Quantum free energy of a crystal with the Lieb structure at T = 1/4

An infinite planar crystal has lattice vectors (2, 0) and (0, 2), with A of mass 3 at (0, 0) and B of mass 1 at (1, 0), (0, 1). Each pair along a unit vector n has energy ½κ(n·(u − u′))² in its in-plane displacements, with κ = 1 at distance 1 and κ = 1 at distance √2. With ħ and Boltzmann's constant 1, bound W, the excess of the quantum over the classical free energy per mode.

Bounds are rounded outwards (lower ones down, upper ones up), and the gaps between them come from the printed numbers.

W is the mean of g = T ln(sinh y/y), y = 2√x, over the eigenvalues x = ω² of D, the matrix of force constants with each row divided by the mass of its site. As a sum of T ln(1 + x/ν²) over Matsubara frequencies ν, g(x) has derivatives of alternating sign. Since (a − b)² ≤ 2a² + 2b² for each spring, x is at most twice the highest ω² of one atom with the rest clamped, so x ≤ 8.

Site A has four springs of 1 to mass 1, so its own block of D has eigenvalues 2/3, 2/3 and it adds to tr D² 2×(2/3)² + 4×1/3 = 20/9.
Each of the two sites B has two springs of 1 to mass 3 and four springs of 1 to mass 1, so its own block of D has eigenvalues 2, 4 and it adds to tr D² 2² + 4² + 2×1/3 + 4×1 = 74/3.

For k = 0, 1, …, the moments mₖ = ⟨xᵏ⟩ begin 1, 20/9, 232/27, 3176/81, 46480/243, 705170/729, 10945279/2187, 172592510/6561. The means of (8 − x)xᵏ begin 52/9, 248/27, 2392/81, 29744/243, 410350/729, 5978801/2187.

A Gauss, Radau or Lobatto rule replaces the spectrum by a few weighted nodes with the same moments up to order K, fixing none, one or both ends of x's range as nodes. The others are the roots of a polynomial that is orthogonal under the weight which vanishes at those ends. The rule integrates a Hermite interpolant of g, whose remainder has one sign, so rules with a node at 0 give lower bounds and the others upper bounds.
K = 1: Lobatto gives (13/18) g(0) + (5/18) g(8), so W ≥ 0.224.
   Gauss gives g(20/9), so W ≤ 0.299.
K = 2: Radau gives (37/87) g(0) + (50/87) g(58/15), so W ≥ 0.268.
   Radau gives (338/375) g(62/39) + (37/375) g(8) ≈ 0.202 + 0.080, so W ≤ 0.282.
K = 3: Lobatto gives (655/1794) g(0) + 0.597066 g(299/93) + (101/2670) g(8) ≈ 0 + 0.24108 + 0.03055, so W ≥ 0.2716.
   Gauss, from the roots of 111x² − 611x + 404, gives 0.6336 g(0.7685) + 0.3664 g(4.736) ≈ 0.0742 + 0.2005, so W ≤ 0.2747.
K = 4: Radau, from the roots of 303x² − 2008x + 2418, gives (839/3627) g(0) + 0.478118 g(1.58168) + 0.29056 g(5.0454) ≈ 0 + 0.10676 + 0.16683, so W ≥ 0.27359.
   Radau, from the roots of 1965x² − 9932x + 5746, gives 0.592383 g(0.666393) + 0.396871 g(4.38806) + 0.010746 g(8) ≈ 0.060774 + 0.204743 + 0.008680, so W ≤ 0.27420.
K = 5: Lobatto, from the roots of 103428x² − 637899x + 672581, gives 0.2009 g(0) + 0.472906 g(1.34976) + 0.322236 g(4.81780) + 0.003930 g(8) ≈ 0 + 0.091944 + 0.178623 + 0.003174, so W ≥ 0.27374.
   Gauss, from the roots of 30204x³ − 256887x² + 553267x − 206452, gives 0.480465 g(0.47008) + 0.295688 g(2.7527) + 0.223847 g(5.2823) ≈ 0.035531 + 0.105291 + 0.133081, so W ≤ 0.27391.
K = 6: Radau, from the roots of 1858068x³ − 17771826x² + 47083081x − 28412066, gives 0.1279 g(0) + 0.43311 g(0.85434) + 0.248304 g(3.32110) + 0.190668 g(5.38924) ≈ 0 + 0.055863 + 0.102900 + 0.115085, so W ≥ 0.273848.
   Radau, from the roots of 29190276x³ − 235497018x² + 470161705x − 162186534, gives 0.45575 g(0.43438) + 0.293114 g(2.48410) + 0.25009 g(5.1492) + 0.0010466 g(8) ≈ 0.031271 + 0.095931 + 0.145836 + 0.000845, so W ≤ 0.273883.

Gaps are relative to the last row's midpoint, W ≈ 0.274, and K = 9 is skipped.
K | W ≥ | W ≤ | gap/W
6 | 0.273848 | 0.273883 | 0.013%
7 | 0.2738562 | 0.2738658 | 0.0035%
8 | 0.2738618 | 0.2738643 | 0.00091%
10 | 0.27386277 | 0.27386296 | 6.9×10⁻⁵%
These rules and 18 exact moments took 0.1 s. The Wigner–Kirkwood series begins 10/27 − 232/1215 + 50816/229635 − 10624/32805 ≈ 0.07686, with growing terms from the second on. Over a range of T, K = 8 gives:
T | W ≥ | W ≤
1 | 0.089807 | 0.089808
1/2 | 0.166425 | 0.166426
1/4 | 0.273861 | 0.273865
1/8 | 0.38696 | 0.38717
1/16 | 0.4811 | 0.4828

Doubling the mass of every A changes the moments to 1, 19/9, 223/27, 3034/81, 43924/243, …, and K = 10 then gives 0.25902533 ≤ W′ ≤ 0.25902551. The reduced isotopic partition-function ratio r per A has ln r = 6(W − W′)/T, so 0.3560942 ≤ ln r ≤ 0.3561032, where Bigeleisen and Mayer's first-order formula gives 0.444.